Moment hierarchy for a compass-type model on the bond-decorated kagome lattice, K = (−1, −1, −1)

Spins 1/2 with Pauli matrices σ = (X, Y, Z) sit on the infinite kagome lattice with an extra site on every bond. Its 2D cell has nine sites (A1, A2, B, C1 to C4, D1, D2), and D2(1,−1) is D2 shifted by (1,−1) cells. Each cell's twelve bonds form three symmetry classes:
class 1, K₁ = −1: x-bonds A1–C1, A2–C3; y-bonds A1–C4, A2–C2 (making three-site paths)
class 2, K₂ = −1: x-bonds A1–D1, A2–D2(1,−1); y-bonds A1–D2, A2–D1 (making chains)
class 3, K₃ = −1: x-bonds B–C2, B–C4(0,−1); y-bonds B–C1, B–C3(−1,0) (making four-arm stars)
H = Σ K σᵞᵢσᵞⱼ counts each bond once. Here γ is the bond's own axis. Bound the ground-state energy per site, e.

Bounds and proved ranges are rounded outwards (lower ends down, upper ends up). Gaps and percentages come from the printed numbers.

Let k₁, k₂, k₃ be the means of ⟨σᵞσᵞ⟩ over each class. Then e = −(4/9)k₁ − (4/9)k₂ − (4/9)k₃. A symmetry that permutes the bonds' axes permutes X, Y and Z with them, by a rotation that includes time reversal if the permutation is odd. Squares give a first bound. Products are symmetrized, so that anticommuting strings cancel, and a string outside H is bounded by ±1.
Call C1 site 0 and A1, B sites 1 to 2, with T₁ = X₀X₁ and T₂ = Y₀Y₂. For V = −1.4 + T₁ + T₂,
  0 ≤ V² = 1.96 − 2.8 T₁ − 2.8 T₂ + T₁² + 2T₁T₂ + T₂².
On average T₁ = k₁, T₂ = k₃, T₁² = 1, T₁T₂ = 0 and T₂² = 1, so −2.8 k₁ − 2.8 k₃ ≥ −3.96.
Call D1 site 0 and A1, A2 sites 1 to 2, with T₁ = X₀X₁+Y₀Y₂. For V = −1.4 + T₁,
  0 ≤ V² = 1.96 − 2.8 T₁ + T₁².
On average T₁ = 2k₂ and T₁² = 2, so −5.6 k₂ ≥ −3.96.
Multiplying by 10/63 and 5/63 and adding gives e ≥ −0.9429.

Any state bounds e from above. These repeat a unit along the given cell vectors, perhaps with commuting or disjoint gates on top, so that interval arithmetic can evaluate them on the infinite lattice.
optimized unit | repeated by | e ≤
nine unentangled spins | (1,0) (0,1) | −0.6666
nine spins with 12 commuting gates exp(−iθSᶻSᶻ), one a bond, in local axes | (1,0) (0,1) | −0.7813
one 14-site and one 13-site cluster | (1,2) (1,−1) | −0.7733
one 14-site and one 13-site cluster joined by six 4-site gates | (1,2) (1,−1) | −0.7897

The matrix ⟨P†Q⟩ over any list of operators is positive semidefinite in every state. A ground state averaged over symmetries keeps its energy, so entries can be equated under translations and 4 point operations, and many vanish or coincide by spin symmetries and time reversal. Optimizing over the remaining entries, or moments, is a semidefinite program, whose dual certificate is verified in interval arithmetic. Lists are centred on A1, B, C1 and D1, with 1 included, and reach is the sum of an operator's sites' distances from the centre, in bonds. For example, with A1, C1, C4, D1 as sites 0 to 3, the matrix's real part includes
P \ Q | X₀ | X₁ | X₃ | iZ₀Y₂
X₀ | 1 | k₁ | k₂ | k₁
X₁ | k₁ | 1 | ⟨X₁X₃⟩ | 0
X₃ | k₂ | ⟨X₁X₃⟩ | 1 | 0
iZ₀Y₂ | k₁ | 0 | 0 | 1

rung | operators added (how many at each centre) | moments | e ≥ | relative gap to −0.7897 | uncertified k₁, k₂, k₃ | seconds
1 | X, Y, Z to reach 1 (15+15+9+9); H's own bond strings to reach 1 (4+4+2+2) | 5 | −0.9429 | 19% | 0.71, 0.71, 0.71 | <0.1
2 | X, Y, Z to reach 8 (327+327+321+321); H's own bond strings to reach 15 (128+128+128+128) | 846 | −0.9429 | 19% | 0.71, 0.71, 0.71 | 2
3 | other Pauli strings on bonds to reach 15 (1024+1024+1024+1024) | 854 | −0.8729 | 11% | 0.65, 0.65, 0.65 | 1
4 | products of spins two steps apart to reach 6 (396+396+342+342) | 1252 | −0.8437 | 6.8% | 0.63, 0.63, 0.63 | 3
5 | three-spin products to reach 5 (270+270+351+351) | 1357 | −0.8226 | 4.2% | 0.62, 0.62, 0.62 | 4
6 | products of spins two steps apart to reach 14 (2052+2052+1854+1854); three-spin products to reach 23 (6156+6156+6615+6615) | 3625 | −0.8214 | 4.0% | 0.62, 0.61, 0.62 | 54
Three-spin products live on connected triples.

Starting from rung 5's −0.8226, each group of operators is either dropped or extended by one shell, and the extensions' gains were used to choose rung 6:
operators | e ≥ if dropped | next reach (how many) | moments | e ≥ if extended
X, Y, Z | −0.8227 | not run | – | –
H's own bond strings | −0.8264 | not run | – | –
other Pauli strings on bonds | −0.8227 | not run | – | –
products of spins two steps apart | −0.8257 | 8 (648+648+549+549) | 1451 | −0.8222
three-spin products | −0.8437 | 6 (594+594+513+513) | 1501 | −0.8222
Dropping three-spin products costs most, 0.0211 or 64% of that rung's gap. Adding other Pauli strings on bonds gained 0.07 at first, but only 0.0001 of that is lost by dropping them now.

Rung 6 raises the −0.9429 worked out above to −0.8214, with a separate certificate that isn't printed. So −0.8214 ≤ e ≤ −0.7897, which is 0.1231 to 0.1548 below the unentangled state's −0.6666. Diagonalizing 9 sites with periods (1,0) (0,1) gives an uncertified −0.8315, which the lower bound rules out for the infinite lattice. Minimizing and maximizing a mean under rung 5 and e ≤ −0.7897 bounds it too.
symmetry-averaged mean | rung 6, uncertified | best trial state | proved range
k₁ | 0.618 | 0.593 | 0.469 to 0.693
k₂ | 0.615 | 0.591 | 0.517 to 0.644
k₃ | 0.615 | 0.592 | 0.515 to 0.669

At other values of K₃, rung 5 and a state with commuting gates, its repeating unit and angles chosen afresh for each row, give these bounds, beside the rung's uncertified means:
K₃ | e ≥ | e ≤ | relative gap | k₁ | k₂ | k₃
−1.75 | −1.0307 | −0.9796 | 5.2% | 0.59 | 0.62 | 0.63
−1.5 | −0.9607 | −0.9130 | 5.2% | 0.60 | 0.62 | 0.63
−1.25 | −0.8913 | −0.8468 | 5.3% | 0.61 | 0.62 | 0.62
−0.75 | −0.7545 | −0.7167 | 5.3% | 0.63 | 0.61 | 0.61
−0.5 | −0.6875 | −0.6535 | 5.2% | 0.64 | 0.61 | 0.60
0 | −0.5610 | −0.5585 | 0.45% | 0.67 | 0.59 | 0.00